Slowest relaxation of a stirred mixture of 3 species

N particles react by
2A ⇌ A + C, k = 1 forward, 3 back
A + B ⇌ B + C, k = 1 forward, 3 back
A + B ⇌ 2C, k = 1 forward, 3 back
A + C ⇌ 2B, k = 1 forward, 3 back
A + C ⇌ 2C, k = 1 forward, 3 back
B + C ⇌ 2C, k = 1 forward, 1 back
at rates k·nn′/N, or k·n(n − 1)/N for like reactants. Bound the master equation's least nonzero decay rate Δ, over all compositions, as N → ∞.

All bounds are rounded outwards (lower ones down, upper ones up). The percentage width comes from the printed bounds.

Write dp/dt = −Hp/N. Detailed balance holds at A:B:C = 3:1:1, so H is similar to a sum of positive terms hᵢⱼ, one for each pair of particles. Two particles: H = [[2,0,−3,0,0,0], [0,2,0,0,−3,−6], [−2,0,5,−6,0,−6], [0,0,−1,6,0,0], [0,−1,0,0,4,−2], [0,−1,−1,0,−1,14]] on AA,AB,AC,BB,BC,CC. So a pair term has norm at most 15.221.

Upper bounds. The fractions obey a′ = −a² − 2ab + ac + 3b² + 3bc + 6c², b′ = −ab + 2ac − 6b² − bc + 4c², c′ = a² + 3ab − 3ac + 3b² − 2bc − 10c². Near an equilibrium, linear observables are eigenfunctions up to an error of order 1/√N, so each nonzero eigenvalue x of the linearized dynamics is at least Δ. Its matrix is minus the Jacobian. For example, by composition A:B:C,
3:1:1 has [[7,−3,−18], [−1,16,−13], [−6,−13,31]]/5, x(5x² − 54x + 109) = 0, so Δ ≤ (27 − 2√46)/5 ≤ 2.6871.

Lower bounds. H² sums products of pair terms that coincide (≥ 0), share one particle (T) or are disjoint (R ≥ 0). If T + tR ≥ κH for n particles and some fixed t, averaging over the n-subsets of N particles gives T + tR(n − 3)/(N − 3) ≥ κH(N − 2)/(n − 2). For large N the left side is at most H², so Δ ≥ κ/(n − 2). For n = 3, κ is the least generalized eigenvalue away from the zero mode. On the class of connected states on which H acts:
AAA,AAB,AAC,ABB,ABC,ACC,BBB,BBC,BCC,CCC: H = [[6,0,−6,0,0,0,0,0,0,0], [0,6,0,0,−6,−6,0,0,0,0], [−6,0,12,−6,0,−12,0,0,0,0], [0,0,−2,10,0,0,0,−6,−6,0], [0,−4,0,0,11,−2,−18,0,−12,−18], [0,−2,−4,0,−1,24,0,−6,0,−18], [0,0,0,0,−1,0,18,0,0,0], [0,0,0,−2,0,−2,0,14,−2,0], [0,0,0,−2,−2,0,0,−2,22,−6], [0,0,0,0,−1,−2,0,0,−2,42]], T = [[42,0,−66,18,0,54,0,0,0,0], [0,36,12,0,−63,−78,54,36,54,216], [−66,12,144,−66,6,−276,0,90,36,162], [6,0,−22,68,6,30,0,−108,−90,36], [0,−42,4,12,130,8,−324,24,−222,−576], [18,−26,−92,30,4,390,18,−162,48,−828], [0,2,0,0,−18,2,216,0,6,18], [0,4,10,−36,4,−54,0,140,−30,30], [0,6,4,−30,−37,16,18,−30,284,−258], [0,8,6,4,−32,−92,18,10,−86,1200]], κ = −0.8428
That proves nothing.

Lower bounds on Δ as n grows. Knabe's version uses only the n-particle gap ε and the pair term's norm, and the other columns are κ/(n − 2):
n | largest matrix | gap ε of H ≥ | Knabe (ε − 15.221)/(n − 2) | t = 0 | t = 1 | t = 100 | seconds
3 | 10 | 2.03 | none | fails (≈ −0.84) | fails (≈ −0.84) | fails (≈ −0.84) | 0.01
4 | 15 | 4.079 | none | fails (≈ −0.27) | 0.301 | 2.609 | 0.03
5 | 21 | 6.651 | none | 0.0871 | 0.991 | 2.657 | 0.03
7 | 36 | 12.74 | none | 0.491 | 1.77 | 2.674 | 0.03
10 | 66 | 21.63 | 0.801 | 0.789 | 2.16 | 2.6802 | 0.04
15 | 136 | 35.38 | 1.55 | 1.01 | 2.37 | 2.6831 | 0.1
25 | 351 | 62.4 | 2.05 | 1.17 | 2.50 | 2.6849 | 0.7

So 2.6849 ≤ Δ ≤ 2.6871, a width of 0.082% of the upper bound. A worst state (uncertified) at n = 25, t = 100 has mean composition 59:22:19%, against 60:20:20% for the best equilibrium above.